13 strictly correlated electrons in a dome-shaped cloud with a dome-shaped core

In continuous three-dimensional space, 13 electrons have a density ρ that is the sum of a part ∝ (1 − r²/4) for r < 2, holding 2, and a part ∝ (1 − r²/36) for r < 6, holding 11. Pairs at distance d repel with w = exp(−d/5)/d. V is the least mean repulsion of any plan, a joint distribution of the 13 positions with density ρ.

Bounds on V are rounded outwards (lower ones down, upper ones up), and percentages come from the printed numbers unless stated otherwise.

A first bound uses only ∫r²ρ = 2·(12/7) + 11·(108/7) = 1212/7. As Σ_{i<j} d² = 13Σ|r_i|² − |Σr_i|², the mean d² of the 78 pairs is at most (1/6)·(1212/7) ≈ 28.9, and since w is falling and convex in d², V is at least 78 times w at that d²: V ≥ 4.95.

Upper bounds. The mean number N(r) within r is 1, 2, … at r = 1.17, 1.57, 2.04, 2.61, 3.03, 3.39, 3.71, 4.01, 4.30, 4.59, 4.91, 5.27. Cut ρ into 2600 thin shells of equal weight, deal them into 200 equally likely configurations, optimize each one's angles and rotate it at random. Placing electrons at N(r) = t, 1 + t, 2 + t, … for 0 < t < 1 gives V ≤ 7.3702, the zigzag t, 2 − t, 2 + t, 4 − t, 4 + t, … gives 7.3383, and annealing the deal gives 7.3319 (23 s).

Lower bounds. Suppose w ≥ g = u(r) + u(r′) + Σ_{l≤L} K_l(r, r′) P_l(cos θ) at all radii and mutual angles θ, where each kernel K_l is positive semidefinite. Summed over all pairs and self-pairs, its term is a sum of squared multipole moments, which average at least those of ρ (zero for l > 0). So V ≥ 12∫ρu + ½∬ρρK₀ − ½Σ∫ρK_l(r, r). A semidefinite program finds g in 20 radial splines, and interval arithmetic checks it everywhere, lowering it slightly where needed. Gaps to the best plan are relative to its repulsion:
L | unknowns | V ≥ | gap | time | g at r = r′ = 3.6
0 | 210 | 4.1408 | 44% | 5 s | 0.0329
1 | 420 | 6.6217 | 9.7% | 7 s | 0.0704 + 0.0597 cos θ
2 | 630 | 7.1282 | 2.8% | 5 s | 0.0849 + 0.0817 cos θ + 0.0297 P₂
3 | 840 | 7.3075 | 0.33% | 7 s | 0.0954 + 0.1016 cos θ + 0.0521 P₂ + 0.0175 P₃
4 | 1050 | 7.3155 | 0.22% | 8 s | 0.0985 + 0.1076 cos θ + 0.0603 P₂ + 0.0235 P₃ + 0.0049 P₄
6 | 1470 | 7.3158 | 0.22% | 14 s | 0.0983 + 0.1073 cos θ + 0.0598 P₂ + 0.0231 P₃ + 0.0045 P₄ + 0.0001 P₅
Terms of g under 0.00005 in size are left out.

So 7.3158 ≤ V ≤ 7.3319. What follows is uncertified. In the best plan, multipole fluctuations account for 2% of the unrounded gap (l = 1), 11% (l = 2), 5% (l = 3) and 6% (l = 4). The rest is any other l, w − g on the plan's pairs, and discretization.

The bound's derivative approximates the Kantorovich potential v = δV/δρ; a trap −v would balance the repulsion. The last three columns are averages over the best plan, for an electron at r and for the count within r:
r | N(r) | ρ | v − v(5.7) | outward force | distance to nearest neighbour | count's variance
0.66 | 0.20 | 0.16 | 1.71 | 0.28 | 2.1 | 0.2
0.97 | 0.60 | 0.14 | 1.61 | 0.36 | 2.1 | 0.2
1.5 | 1.81 | 0.094 | 1.40 | 0.43 | 2.1 | 0.5
2.2 | 3.25 | 0.026 | 1.09 | 0.43 | 2.5 | 0.2
2.8 | 4.43 | 0.024 | 0.843 | 0.40 | 2.8 | 0.5
3.3 | 5.74 | 0.021 | 0.652 | 0.37 | 3.2 | 1.1
3.8 | 7.30 | 0.018 | 0.480 | 0.33 | 3.2 | 0.9
4.1 | 8.32 | 0.016 | 0.386 | 0.30 | 3.4 | 0.4
4.5 | 9.69 | 0.013 | 0.273 | 0.27 | 3.6 | 0.4
4.9 | 10.98 | 0.010 | 0.171 | 0.24 | 3.9 | 1.0
5.4 | 12.30 | 0.0058 | 0.0600 | 0.20 | 4.2 | 0.8
5.7 | 12.81 | 0.0030 | 0 | 0.19 | 4.3 | 0.3

How closely the rounded series for g follow w at r = r′ = 3.6:
θ | w | L = 1 | L = 2 | L = 4 | L = 6
15° | 0.8817 | 0.1281 | 0.1905 | 0.2789 | 0.2774
30° | 0.3697 | 0.1221 | 0.1742 | 0.2371 | 0.2362
45° | 0.2092 | 0.1126 | 0.1501 | 0.1835 | 0.1832
60° | 0.1352 | 0.1003 | 0.1220 | 0.1331 | 0.1331
75° | 0.0950 | 0.0859 | 0.0942 | 0.0949 | 0.0949
90° | 0.0710 | 0.0704 | 0.0701 | 0.0702 | 0.0701
105° | 0.0559 | 0.0549 | 0.0519 | 0.0554 | 0.0552
120° | 0.0461 | 0.0406 | 0.0403 | 0.0460 | 0.0460
150° | 0.0358 | 0.0187 | 0.0327 | 0.0355 | 0.0354
180° | 0.0329 | 0.0107 | 0.0329 | 0.0326 | 0.0321

Each program's dual is a relaxed pair distribution. In any plan 13 + 2⟨Σ_{i<j} P_l(cos θ)⟩ is a mean square, but these distributions need to keep it nonnegative only for l ≤ L:
l | L = 1 | L = 2 | L = 4 | L = 6 | plan
1 | 0.4 | 0.02 | 0.04 | 0.04 | 0.03
2 | −61 | 1.7 | 1.0 | 1.1 | 1.5
3 | 30 | −51 | 4 | 4 | 4
4 | 63 | 68 | 2.0 | 1.9 | 1.6
5 | −6 | 2.5 | 24 | 24 | 29
6 | −23 | 45 | 29 | 34 | 20